Frustrating spins 1/2 on a 10-site fragment of the face-centred cubic lattice

All 10 sites have spin s = 1/2. H = Σ J Sᵢ·Sⱼ over 21 bonds:
J = 1 on 1–2, 1–3, 1–4, 1–5, 2–6, 2–7, 3–6, 3–8, 4–6, 4–9, 5–6, 5–10
J = x on 1–6, 2–4, 3–5, 6–7, 6–8, 6–9, 6–10, 7–9, 8–10
As x rises from 0, bound the first point x* at which the ground state's total spin changes.

Bounds are rounded outwards (lower ones down, upper ones up), and the intercepts and slopes of the states' lines are rounded up. Percentages come from the printed bounds.

Write H = A + xB. For x ≤ 0, Lieb–Mattis applies to the sublattices {1,6…10} and {2,3,4,5}, of spins 6×1/2 = 3 and 4×1/2 = 2, so S = 1. Let E be the lowest energy with S = 1, and F that of the other 5 sectors. Certified diagonalization (<0.1 s) gives, at x = 0:
S | multiplets | energy ≥ | slope ⟨B⟩ ≤
0 | 42 | −4.188 | 0.384
1 | 90 | −4.672 | 1.769
2 | 75 | −3.631 | 1.881
3 | 35 | −2.428 | 1.429
4 | 9 | −0.225 | 1.807
The one sector left out has energy ≥ 2.999.

Split B into solvable pieces, with S(…) summing spins:
  0.5 S(6,7,9)² ≥ 0.5×(1/2)×(3/2) = 0.375; likewise S(6,8,10)²
  S₁·S₆ ≥ −(1/2)×(1/2 + 1) = −0.75
  S₂·S₄ ≥ −(1/2)×(1/2 + 1) = −0.75; likewise S₃·S₅
Subtract the squares' s(s+1) terms, 3×0.75 = 2.25. So B ≥ 2×0.375 − 0.75 − 2×0.75 − 2.25 = −3.75. By Weyl, F ≥ −4.188 − 3.75x while E's state at x = 0 gives E ≤ −4.671 + 1.769x, so x* ≥ 0.483/5.519 ≥ 0.0875.

E and F are concave, so they lie above their chords and below their states' lines ⟨A⟩ + x⟨B⟩. The spin holds while one of E's lines is under F's chords, and has changed once one of F's lines is under E's chords. A coarse scan first finds the spin changed at x = 0.5, so start there.
x = 0.5: E ≥ −3.939 with line −4.445 + 1.014x, and F ≥ −4.126 (S = 0) with line −4.001 − 0.249x.
  −4.671 + 1.769x minus F's chord is −0.483 at 0 and 0.3395 at 0.5, so x* ≥ 0.5×0.483/0.8225 ≥ 0.293.
  −4.001 − 0.249x minus E's chord is 0.671 at 0 and −0.1865 at 0.5, so x* ≤ 0.5×0.671/0.8575 ≤ 0.392.
x = 0.35: E ≥ −4.117 with line −4.586 + 1.343x, and F ≥ −4.11 (S = 0) with line −4.114 + 0.015x.
  [0, 0.35] is safe: at worst, at 0.35, −4.115 < −4.110.
  −4.586 + 1.343x minus F's chord is −0.00595 at 0.35 and 0.2115 at 0.5, so x* ≥ 0.35 + 0.15×0.00595/0.21745 ≥ 0.3541.
  −4.114 + 0.015x minus E's chord is 0.00825 at 0.35 and −0.1675 at 0.5, so x* ≤ 0.35 + 0.15×0.00825/0.17575 ≤ 0.3571.
x = 0.359: E ≥ −4.1048 with line −4.5806 + 1.3257x, and F ≥ −4.1091 (S = 0) with line −4.1093 + 0.0008x.
  −4.5806 + 1.3257x minus F's chord is −0.006605 at 0.35 and 0.0044263 at 0.359, so x* ≥ 0.35 + 0.009×0.006605/0.0110313 ≥ 0.3553.
  −4.1093 + 0.0008x minus E's chord is 0.00798 at 0.35 and −0.0042128 at 0.359, so x* ≤ 0.35 + 0.009×0.00798/0.0121928 ≤ 0.3559.

So 0.3553 ≤ x* ≤ 0.3559. The width is 0.17% of the lower end, and Weyl's bound reached 25% of that end. To first order in x, S = 0 would cross at (−4.188 + 4.672)/(1.769 − 0.384) ≈ 0.349. Classical spins start to cant near 0.205. Further diagonalization finds a ground state with S = 0 at x = 0.357, 0.5, 1, 1.5, 2, 3, 5 and 10.